30 strictly correlated electrons in a Gaussian dot

In the continuous plane, 30 electrons have a density ρ ∝ exp(−r²). Pairs at distance d repel with w = exp(−d/5)/d. V is the least mean repulsion of any plan, a joint distribution of the 30 positions with density ρ.

Bounds on V are rounded outwards (lower ones down, upper ones up), and percentages come from the printed numbers unless stated otherwise.

A first bound uses only ∫r²ρ = 30·1 = 30. As Σ_{i<j} d² = 30Σ|r_i|² − |Σr_i|², the mean d² of the 435 pairs is at most (2/29)·30 ≈ 2.07, and since w is falling and convex in d², V is at least 435 times w at that d²: V ≥ 226.

Upper bounds. The mean number N(r) within r is 1, 2, … at r = 0.184, 0.263, 0.325, 0.378, 0.427, 0.472, 0.515, 0.557, 0.597, 0.637, 0.676, 0.715, 0.754, 0.793, 0.833, 0.873, 0.914, 0.957, 1.00, 1.05, 1.10, 1.15, 1.21, 1.27, 1.34, 1.42, 1.52, 1.65, 1.84. Cut ρ into 3000 thin annuli of equal weight, deal them into 100 equally likely configurations, optimize each one's angles and rotate it at random. Placing electrons at N(r) = t, 1 + t, 2 + t, … for 0 < t < 1 gives V ≤ 367.58, the zigzag t, 2 − t, 2 + t, 4 − t, 4 + t, … gives 367.35, and annealing the deal gives 366.87 (66 s).

Lower bounds. Suppose w ≥ g = u(r) + u(r′) + Σ_{l≤L} K_l(r, r′) cos lθ at all radii and mutual angles θ, where each kernel K_l is positive semidefinite. Summed over all pairs and self-pairs, its term is a sum of squared multipole moments, which average at least those of ρ (zero for l > 0). So V ≥ 29∫ρu + ½∬ρρK₀ − ½Σ∫ρK_l(r, r). A semidefinite program finds g in 22 radial splines, and interval arithmetic checks it everywhere, lowering it slightly where needed. Gaps to the best plan are relative to its repulsion:
L | unknowns | V ≥ | gap | time | g at r = r′ = 0.83
0 | 253 | 214.15 | 42% | 4 s | 0.432
1 | 506 | 297.04 | 19% | 8 s | 0.674 + 0.396 cos θ
2 | 759 | 332.09 | 9.5% | 11 s | 0.822 + 0.609 cos θ + 0.219 cos 2θ
3 | 1012 | 348.97 | 4.9% | 13 s | 0.923 + 0.756 cos θ + 0.339 cos 2θ + 0.129 cos 3θ
4 | 1265 | 357.64 | 2.5% | 12 s | 1.000 + 0.878 cos θ + 0.447 cos 2θ + 0.218 cos 3θ + 0.081 cos 4θ
6 | 1771 | 364.63 | 0.61% | 20 s | 1.098 + 1.039 cos θ + 0.580 cos 2θ + 0.329 cos 3θ + 0.179 cos 4θ + 0.087 cos 5θ + 0.031 cos 6θ
8 | 2277 | 366.25 | 0.17% | 20 s | 1.152 + 1.132 cos θ + 0.660 cos 2θ + 0.400 cos 3θ + 0.238 cos 4θ + 0.135 cos 5θ + 0.070 cos 6θ + 0.031 cos 7θ + 0.010 cos 8θ
12 | 3289 | 366.48 | 0.11% | 45 s | 1.171 + 1.166 cos θ + 0.691 cos 2θ + 0.427 cos 3θ + 0.262 cos 4θ + 0.156 cos 5θ + 0.087 cos 6θ + 0.045 cos 7θ + 0.020 cos 8θ + 0.007 cos 9θ + 0.002 cos 10θ
Terms of g under 0.0005 in size are left out.

So 366.48 ≤ V ≤ 366.87. What follows is uncertified. In the best plan, multipole fluctuations account for 2% of the unrounded gap (l = 1), 3% (l = 2), 4% (l = 3), 3% (l = 4), 2% (l = 5), 3% (l = 6) and 2% (l = 7). The rest is any other l, w − g on the plan's pairs, and discretization.

The bound's derivative approximates the Kantorovich potential v = δV/δρ; a trap −v would balance the repulsion. The last three columns are averages over the best plan, for an electron at r and for the count within r:
r | N(r) | ρ | v − v(2.2) | outward force | distance to nearest neighbour | count's variance
0.082 | 0.20 | 9.5 | 29.6 | 3.7 | 0.35 | 0.2
0.14 | 0.58 | 9.4 | 29.3 | 6.4 | 0.34 | 0.2
0.37 | 3.84 | 8.3 | 26.9 | 14 | 0.35 | 0.3
0.52 | 7.11 | 7.3 | 24.4 | 18 | 0.36 | 0.7
0.64 | 10.08 | 6.3 | 22.1 | 20 | 0.38 | 0.8
0.77 | 13.42 | 5.3 | 19.4 | 21 | 0.41 | 0.7
0.9 | 16.65 | 4.2 | 16.7 | 21 | 0.43 | 0.8
1 | 18.96 | 3.5 | 14.6 | 20 | 0.47 | 0.8
1.2 | 22.89 | 2.3 | 10.8 | 18 | 0.54 | 0.9
1.4 | 25.77 | 1.3 | 7.61 | 14 | 0.63 | 0.8
2 | 29.45 | 0.17 | 1.33 | 7.4 | 1.0 | 0.4
2.2 | 29.76 | 0.076 | 0 | 6.0 | 1.2 | 0.2

How closely the rounded series for g follow w at r = r′ = 0.83 (rounded and not yet lowered, they can slightly exceed it):
θ | w | L = 1 | L = 2 | L = 4 | L = 12
15° | 4.420 | 1.057 | 1.600 | 2.430 | 3.341
30° | 2.136 | 1.017 | 1.459 | 1.943 | 2.125
45° | 1.386 | 0.954 | 1.253 | 1.386 | 1.378
60° | 1.021 | 0.872 | 1.017 | 0.957 | 1.020
75° | 0.808 | 0.776 | 0.790 | 0.726 | 0.807
90° | 0.674 | 0.674 | 0.603 | 0.634 | 0.673
105° | 0.583 | 0.572 | 0.475 | 0.580 | 0.583
120° | 0.522 | 0.476 | 0.408 | 0.515 | 0.521
150° | 0.453 | 0.331 | 0.404 | 0.423 | 0.454
180° | 0.432 | 0.278 | 0.432 | 0.432 | 0.432

Each program's dual is a relaxed pair distribution. In any plan 30 + 2⟨Σ_{i<j} cos lθ⟩ is a mean square, but these distributions need to keep it nonnegative only for l ≤ L:
l | L = 1 | L = 2 | L = 4 | L = 12 | plan
1 | 0.2 | 0.1 | 0.3 | 0.1 | 0.1
2 | −831 | 1.8 | 0.9 | 0.4 | 0.6
3 | 115 | −808 | 1.8 | 4 | 2.7
4 | 871 | 141 | 7 | 2.2 | 1.2
5 | −108 | 88 | −713 | 1.9 | 4
6 | −779 | 810 | 172 | 19 | 18